Two qubits with YY coupling, and one mode with transverse coupling

With Pauli matrices X, Y, Z and an untruncated oscillator a, in units of a's quantum,
H = 0.25(Z₁ + Z₂) + Y₁Y₂ + a†a + 0.8X₂(a + a†).
Bound the ground energy E from below, by sums of squares and by constraints on the ground state's moments.

Bounds are rounded outwards (lower ones down, upper ones up). Gaps and percentages come from the printed numbers, unless stated otherwise.

H is real and commutes with Z₁Z₂(−1)^(a†a). A Ritz state with up to 10 quanta gives E ≤ −1.38927134, which is S ≈ 0.271 below the uncoupled level at −1.118. Dropping the square A†A with A = 0.8X₂ + a leaves −0.64 + 0.25(Z₁ + Z₂) + Y₁Y₂, so E ≥ −1.7581, a gap of 1.4 S.

Any other squares A†A may be dropped too, if what remains acts on the qubits alone. Letting A combine a, a† and qubit operators of the same symmetry gives −1.4230, closing 91% of that gap. Further terms in A, the best pair first, with the runners-up in brackets:
Z₁Z₂a and Z₁Z₂a†: −1.4003, 97% closed (in their place, the pair with Z₂a would reach about −1.4013 and that with Y₁Y₂a −1.4029).
X₁X₂a and X₁X₂a†: −1.3939, 99% closed (in their place, the pair with Y₁Y₂a would reach about −1.3939 and that with Z₁a −1.3956).
iY₁X₂a and iY₁X₂a†: −1.3906, 99.6% closed (in their place, the pair with Z₂a would reach about −1.3911 and that with Z₁a −1.3923).

Pruned and rounded, such a certificate is H = R + Σ Qᵢⱼvᵢ†vⱼ, with Q positive semidefinite and given by its lower triangle:
v = (X₁, iY₁, X₂, Z₁X₂, iZ₁Y₂, a, a†, Z₁Z₂a, Z₁Z₂a†),
Q = [0.434; −0.118, 0.051; −0.029, 0.013, 0.045; −0.108, 0.029, 0.007, 0.028; 0.5, −0.083, 0.02, −0.125, 0.768; −0.048, −0.009, 0.068, 0.012, −0.048, 0.156; 0.048, −0.009, −0.01, −0.012, 0.058, −0.024, 0.009; 0.176, 0.054, 0.084, −0.044, 0.564, −0.02, 0.026, 0.759; 0.176, −0.054, −0.022, −0.044, 0.178, −0.026, 0.02, 0.024, 0.076].
Expanding reproduces H's terms with oscillators, for example:
X₂a: 0.068 − 0.01 + 0.564 + 0.178 = 0.8
a†a: 0.156 + 0.009 + 0.759 + 0.076 = 1
X₁a: −0.048 + 0.048 = 0
iY₁a: 0.009 − 0.009 = 0
iY₂a: 0.044 − 0.044 = 0
X₁Z₂a: 0.054 − 0.054 = 0
iY₁Z₂a: −0.176 + 0.176 = 0
Z₁X₂a: 0.012 − 0.012 = 0
iZ₁Y₂a: −0.084 − 0.022 + 0.048 + 0.058 = 0
a²: −0.024 + 0.024 = 0
What remains is R = −1.411, so E ≥ −1.411. This short version closes 94% of the first gap.

Allowing every A that is linear in the oscillator is the same as minimizing ⟨H⟩ over moments of degree 2 with all ⟨A†A⟩ ≥ 0, and gives −1.39004. An eigenstate also has ⟨[H, O]⟩ = 0, which that optimum violates. Of the most violated cases, these four gain most, with shares from unrounded bounds:
[H, iY₁X₂a†a] = 0.8i(Y₁a − Y₁a†) + 2Z₂a†a + 0.5(X₁X₂a†a − Y₁Y₂a†a) has the mean 0.056. Imposed alone, it closes 57% of what is left.
[H, Z₁a²] = −1.6Z₁X₂a − 2Z₁a² + 2iX₁Y₂a² has the mean −0.084. Imposed alone, it closes 52% of what is left.
[H, iY₁a] = −0.8iY₁X₂ + 0.5X₁a − iY₁a has the mean −0.035. Imposed alone, it closes 44% of what is left.
[H, X₁a] = −0.8X₁X₂ − X₁a + 0.5iY₁a − 2iZ₁Y₂a has the mean 0.035. Imposed alone, it closes 40% of what is left.
A ground state has ⟨O†[H, O]⟩ ≥ 0 as well, since O cannot lower its energy. One case limits the fourth moment:
O = a²: ⟨1.6X₂a†²a + 2a†²a²⟩ ≤ 0.

In the table O runs over the products whose commutator fits the degree, and ⟨Oᵢ†[H, Oⱼ]⟩ is a positive matrix.
constraints | moments | lower bound | gap/S | time
degree 2: squares | 27 | −1.39004 | 0.0028 | 20 ms
and [H, O] | 27 | −1.3892740 | 9.8e-6 | 20 ms
and O†[H, O] | 27 | −1.3892740 | 9.8e-6 | 50 ms
degree 4: squares alone | 65 | −1.39004 | 0.0028 | 40 ms
and O†[H, O] for O = a² | 65 | −1.389285 | 5.0e-5 | 30 ms
and [H, O] | 65 | −1.38927142 | 3.0e-7 | 40 ms
and O†[H, O] | 65 | −1.38927136* | 7.4e-8 | 0.1 s
*Proved, but the solver was too inaccurate to tell whether these constraints give more.
Squares of degree 4 alone gain nothing, as their quartic terms cannot cancel. The solver's residuals are bounded with the ground state's ‖aᵏψ‖ ≤ 0.8ᵏ, which follows from taking those powers for O. Maximizing ⟨H⟩ under the last row's constraints gives E ≤ −1.3892713 with no trial state.

With ⟨H⟩ held below the Ritz bound, the sixth row encloses these moments of the equal mixture of ground states:
moment | first row's optimum (uncertified) | proved
⟨Z₁⟩ | −0.596 | [−0.6084, −0.6083]
⟨Z₂⟩ | −0.365 | [−0.3624, −0.3623]
⟨Y₁Y₂⟩ | −0.700 | [−0.7034, −0.7033]
⟨X₂a⟩ | −0.418 | [−0.4115, −0.4114]
⟨a²⟩ | 0.335 | [0.3291, 0.3292]
⟨a†a⟩ | 0.220 | [0.2150, 0.2151]